O(4) quantum rotors on the square lattice

Each site of the infinite square lattice has a unit vector n with 4 components, whose squared angular momentum L² has levels l(l + 2). A site has 4 neighbours.
H = ½ Σ L_i² − 8 Σ_⟨ij⟩ n_i·n_j.
Bound the ground-state energy per site, e.

Bounds are rounded outwards (lower ones down, upper ones up). Gaps come from the printed bounds.

Write the coupling as −16n·γn, where the matrix γ has 1/4 on bonds. Then −1 ≤ γ ≤ 1, and dropping L² gives e ≥ −16. Next give each bond the share |γ_ij| of its ends' kinetic energy. Its ground state is rotation invariant, and there it is |γ_ij| times the pendulum L² − 32 cos θ, with cos θ = n_i·n_j, which is tridiagonal on the zonal harmonics C_l, since cos θ C_l = ((l + 2)C_(l+1) + l C_(l−1))/(2l + 2). Its off-diagonal entries are negative, so putting any positive numbers in place of the C_l bounds it by the least ratio of a row's value to its C_l. Successive ratios C_l/C_(l−1) = 0.667, 0.514, 0.401, 0.318, 0.26, 0.269, 1, 1, … give at least −21.35. The shares add up to ½ per site, so e ≥ −10.675.

Completing a square gives L_i² ≥ div F_i − F_i² for any tangent field F_i. For a matrix B = b(γ), let F_i be the part of (Bn)_i tangent to the sphere, and s = n_i·(Bn)_i. Then L_i² ≥ 3(B_ii − s) + s² − (Bn)_i², and s² − 3s ≥ −9/4. What is left of H is a quadratic form in unit vectors, which its extreme eigenvalue bounds, so
e ≥ (3/2) tr b − 9/8 − ½ max(b² + 32γ),
with the trace taken per site and the maximum over −1 ≤ γ ≤ 1. Closed walks give tr γ² = 4/4² = 1/4, tr γ⁴ = 36/4⁴ and tr γ⁶ = 400/4⁶, while tr γ = tr γ³ = tr γ⁵ = 0.
b = 4.42 − 3.62γ has tr b = 4.42 and b² + 32γ = 19.5364 − 0.0008γ + 13.1044γ² ≤ 32.642, so e ≥ −10.816.
b = 5.59 − 3.43γ − 1.81γ² has tr b = 5.1375 and b² + 32γ = 31.2481 − 6.3474γ − 8.4709γ² + 12.4166γ³ + 3.2761γ⁴ ≤ 32.125, so e ≥ −9.482.
b = 5.66 − 2.83γ − 1.55γ² − 1.06γ³ has tr b = 5.2725 and b² + 32γ = 32.0356 − 0.0356γ − 9.5371γ² − 3.2262γ³ + 8.4021γ⁴ + 3.286γ⁵ + 1.1236γ⁶ ≤ 32.049, so e ≥ −9.241.
The spherical model's b = √(32 − 32γ) has tr b ≥ 5.4196 by Gauss quadrature, so e ≥ −8.996, which is the spin-wave energy less 9/8.

From above, independent rotors with |ψ|² = exp(κ cos θ) have ⟨cos θ⟩ = m(κ) = I₂(κ)/I₁(κ) and energy (3/8)κm − 16m². At κ = 10, m = 0.854185 and e ≤ −8.470. If |ψ|² is the distribution of the directions of correlated Gaussian vectors, the bound is only −7.286.

The table collects the lower bounds, by the degree of b. Gaps to −8.470 are relative to the best trial state's zero-point energy, −8.470 + 16 = 7.530.
method | e ≥ | gap | seconds
single bonds | −10.675 | 29% | –
degree 1 | −10.816 | 31% | 0.005
degree 2 | −9.482 | 13% | 0.007
degree 3 | −9.241 | 10% | 0.01
degree 5 | −9.080 | 8.1% | 0.02
degree 8 | −9.022 | 7.3% | 0.07
square root | −8.996 | 7.0% | 0.08
So −8.996 ≤ e ≤ −8.470. Second-order perturbation theory gives −(2 × 64)/12 ≈ −10.667, below the proved floor. Spin waves give −16 + 3/2 × 5.420 ≈ −7.87, above a trial state.
The structure factor S(k) averages to n² = 1 over the zone. For k ≠ 0, reflection positivity caps each component's susceptibility at 1/ε, with ε = 32(1 − γ(k)), and its double commutator with H is 3/4. So S(k) ≤ ½√(12/ε), whose average is at most ½√12 × 0.228. The rest, at least 0.60, must sit at k = 0, which proves long-range order.

With N components, the coupling scaled as N(N − 1), and the better lower bound's gap relative to the size of the upper bound:
N | factor | e ≥ (bonds) | e ≥ (square root) | e ≤ | state | gap
2 | 1/6 | −1.884 | −1.686 | −1.572 | product | 7.3%
3 | 1/2 | −5.432 | −4.668 | −4.383 | product | 6.5%
5 | 5/3 | −17.60 | −14.68 | −13.84 | product | 6.1%
9 | 6 | −62.22 | −50.90 | −48.14 | product | 5.7%
16 | 20 | −205.60 | −166.35 | −158.50 | Gaussian | 5.0%
32 | 248/3 | −844.60 | −679.02 | −663.01 | Gaussian | 2.4%